Choosing moments to bound the energy of a seven-site cluster with 15 bonds in the attractive Hubbard model

The seven sites have one orbital each, and the 15 bonds are 1–2–…–7, 1–3, 1–5, 1–7, 2–5, 2–7, 3–6, 3–7, 4–6 and 5–7. The Hamiltonian is H = −t Σ hᵢⱼ + U Σ nᵢ↑nᵢ↓, where hᵢⱼ = Σσ (c†ᵢσ cⱼσ + h.c.) hops along a bond. Here t = 1 and U = −2, so energies are in units of t.

E₀ is the lowest energy of this finite lattice model with six electrons. Which of 11 families of constraints raise a lower bound on it most cheaply?

Bounds are rounded outwards (lower ones down, upper ones up), and in the table of candidates, shares between 1.5% and 2% are rounded down. Unless stated otherwise, gaps and percentages come from the printed numbers.

The one-electron levels are −4.379, −1.092, 0, 0.421, 1, 1.666 and 2.384, so six free electrons close a shell below a gap of 0.421, at a total of −10.94. With the interaction, the best determinant found gives E₀ ≤ −13.9434, and a Lanczos vector of spin 0 over 1225 determinants gives E₀ ≤ −14.2519. Their difference, 0.3085, serves as the correlation energy.

A ground state makes the matrix ⟨A†B⟩ positive semidefinite for A, B in any list of operators, and has ⟨A†(Σnᵢ − 6)⟩ = 0, so the least ⟨H⟩ under these conditions is a lower bound. The first list has 1, cᵢσ, nᵢ, nᵢ↑nᵢ↓, cᵢ↑cᵢ↓, the spins Sᵢ and their adjoints. Averaging over spin rotations and the four permutations of the sites that preserve H leaves 92 unknown moments, and the bound is −16.9418, which up to rounding is the free value plus U for three pairs. No state has the optimal moments found. They make site 6 empty, single and double with probabilities p₀ = 0.623, p₁ = 0.000 and p₂ = 0.377, for which Cauchy–Schwarz limits √(⟨h₃₆⟩² + ⟨h₄₆⟩² + ⟨h₅₆⟩² + ⟨h₆₇⟩²) to √(8p₁)(√p₀ + √p₂) = 0.00, yet they have √(0.715² + 1.567² + 0.715² + 0.249²) = 1.88.

At site 4 the equations of motion are
  [c₄↑, H] = −c₃↑ − c₅↑ − c₆↑ − 2n₄↓c₄↑,
  [n₄↓c₄↑, H] = −2n₄↓c₄↑ − (n₄↓c₃↑ − S⁻₄c₃↓ + c†₃↓c₄↑c₄↓) − (n₄↓c₅↑ − S⁻₄c₅↓ + c†₅↓c₄↑c₄↓) − (n₄↓c₆↑ − S⁻₄c₆↓ + c†₆↓c₄↑c₄↓).
They suggest some of these 11 candidates, each taken together with adjoints, spin-rotated images and i ↔ j:
- Hubbard operators: nᵢ↓cᵢ↑ on the 7 sites
- bond hops: c†ᵢσ cⱼσ′ on the 15 bonds
- bond pairs: cᵢσ cⱼσ′ on the 15 bonds
- spin-dressed electrons: Sᶻᵢcⱼ↑ + S⁻ᵢcⱼ↓ on the 15 bonds
- pair-dressed holes: c†ⱼ↓cᵢ↑cᵢ↓ on the 15 bonds
- spin-3/2 operators: S⁺ᵢcⱼ↓ on the 15 bonds
- exchange operators: Sᵢ·Sⱼ on the 15 bonds
- distant charge dressings: nᵢcₖ↑ on the 6 pairs i, k two bonds apart
- distant hops: c†ᵢσ cₖσ′ on the 6 pairs i, k two bonds apart
- two-site density matrices: ρ ⪰ 0 on the 15 bonds
- three-site density matrices: ρ ⪰ 0 on the 29 connected triples

Each round tries every candidate left. The table gives the share of the remaining gap that it closes, and in brackets the moments that it adds. Of those that close at least 2% and a third of the round's largest share, the best per added moment is kept. A row ends when its family is kept. We stop after six rounds. Figures for sets whose bounds aren't printed use unrounded values.

candidate | round 1 | round 2 | round 3 | round 4 | round 5 | round 6
Hubbard operators | 87% (34)
bond hops | 78% (204) | 12% (189) | 29% (167)
bond pairs | 0% (125) | 0% (110) | 0.1% (110) | 26% (28) | 13% (0) | 11% (0)
spin-dressed electrons | 61% (216) | 34% (227) | 50% (315) | 46% (266) | 42% (251) | 57% (352)
pair-dressed holes | 0% (192) | 18% (235) | 35% (323) | 54% (266) | 49% (237)
spin-3/2 operators | 0% (203) | 0% (187) | 0% (187) | 2% (138) | 6% (129) | 3% (129)
exchange operators | 0% (91) | 0% (91) | 0% (91) | 4% (168) | 1.6% (204) | 0.4% (204)
distant charge dressings | 0% (63) | 33% (78)
distant hops | 15% (77) | 0% (70) | <0.1% (60) | 67% (58)
two-site density matrices | 48% (23) | 6% (0) | 10% (0) | 4% (0) | 4% (0) | 2% (0)
three-site density matrices | 67% (830) | 63% (796) | 58% (768) | 57% (661) | 35% (638) | 25% (536)

round | added | moments | largest block | seconds for the kept set | E₀ ≥ | gap/correlation energy
1 | Hubbard operators | 126 | 10 | 0.05 | −14.5958 | 111%
2 | distant charge dressings | 204 | 17 | 0.1 | −14.4820 | 75%
3 | bond hops | 371 | 25 | 0.2 | −14.4163 | 53%
4 | distant hops | 429 | 32 | 0.3 | −14.3064 | 18%
5 | pair-dressed holes | 666 | 32 | 0.6 | −14.2798 | 9.0%
6 | spin-dressed electrons | 1018 | 47 | 1.3 | −14.2639 | 3.9%

The distant charge dressings work together with the Hubbard operators: they raise the bound by under 0.001 in round 1, but by 0.1138 in round 2. Once the Hubbard operators are in, the gain from bond hops falls from 2.105 to 0.042. Leaving one family out of the final set multiplies its gap by 3.7 (Hubbard operators), 1.80 (distant charge dressings), 2.9 (bond hops), 2.3 (distant hops), 2.7 (pair-dressed holes) and 2.3 (spin-dressed electrons).

Here are some uncertified moments of the optima found, beside the symmetry-averaged trial state's. Spin correlations are left out where the energy needn't fix them yet.

moment | round 1 | round 2 | round 6 | trial state
⟨n₁⟩ | 0.671 | 0.686 | 0.620 | 0.618
⟨n₃⟩ | 1.158 | 1.097 | 1.367 | 1.376
⟨n₄⟩ | 0.997 | 1.008 | 0.893 | 0.892
⟨n₆⟩ | 0.814 | 0.861 | 0.716 | 0.709
⟨n₇⟩ | 0.530 | 0.565 | 0.419 | 0.412
⟨n₁↑n₁↓⟩ | 0.188 | 0.198 | 0.140 | 0.137
⟨n₃↑n₃↓⟩ | 0.463 | 0.429 | 0.518 | 0.520
⟨n₄↑n₄↓⟩ | 0.363 | 0.363 | 0.275 | 0.271
⟨n₆↑n₆↓⟩ | 0.264 | 0.285 | 0.190 | 0.184
⟨n₇↑n₇↓⟩ | 0.136 | 0.159 | 0.067 | 0.062
⟨h₁₂⟩ | 1.163 | 1.149 | 1.181 | 1.185
⟨h₁₃⟩ | 0.536 | 0.542 | 0.525 | 0.525
⟨h₁₇⟩ | 0.824 | 0.807 | 0.880 | 0.885
⟨h₃₄⟩ | 0.645 | 0.653 | 0.602 | 0.601
⟨h₃₆⟩ | 0.647 | 0.627 | 0.677 | 0.680
⟨S₁·S₂⟩ | – | – | −0.104 | −0.106
⟨S₁·S₃⟩ | – | – | −0.026 | −0.026
⟨S₁·S₇⟩ | – | – | −0.063 | −0.064
⟨S₃·S₄⟩ | – | – | −0.033 | −0.033

The mean occupations per one-electron orbital, each rounded on its own, are:

level | round 1 | round 2 | round 6 | trial state
−4.379 | 1.993 | 1.992 | 1.982 | 1.982
−1.092 | 1.920 | 1.933 | 1.910 | 1.915
0.000 | 1.556 | 1.417 | 1.938 | 1.956
0.421 | 0.388 | 0.459 | 0.076 | 0.059
1.000 | 0.090 | 0.111 | 0.029 | 0.025
1.666 | 0.029 | 0.053 | 0.023 | 0.022
2.384 | 0.024 | 0.035 | 0.042 | 0.040

With the multipliers checked in interval arithmetic, the families kept give −14.2639 ≤ E₀ ≤ −14.2519. For other values of U, here is the bracket with the first list and Hubbard operators, and the share of it that one more family closes.

U | −8 | 1 | 2 | 4 | 8 | 16
E₀ ≤ | −27.983 | −9.557 | −8.569 | −7.272 | −5.859 | −4.705
E₀ ≥ | −29.088 | −9.869 | −9.205 | −8.320 | −7.310 | −6.257
bond hops | 3% | 28% | 16% | 18% | 24% | 18%
bond pairs | 0% | 0% | <0.1% | 3% | 5% | 2%
spin-dressed electrons | 13% | 66% | 61% | 66% | 67% | 65%
pair-dressed holes | 12% | 11% | 5% | 5% | 6% | 5%
spin-3/2 operators | 0% | 0% | 0% | 0% | 0% | 0%
exchange operators | 0% | 0% | 0% | 0% | 0% | 0%
distant charge dressings | 8% | 23% | 15% | 14% | 16% | 20%
distant hops | 0% | 3% | 0% | 0% | 0.1% | 0.3%
two-site density matrices | 6% | 3% | 2% | 8% | 17% | 22%
three-site density matrices | 57% | 57% | 49% | 50% | 57% | 65%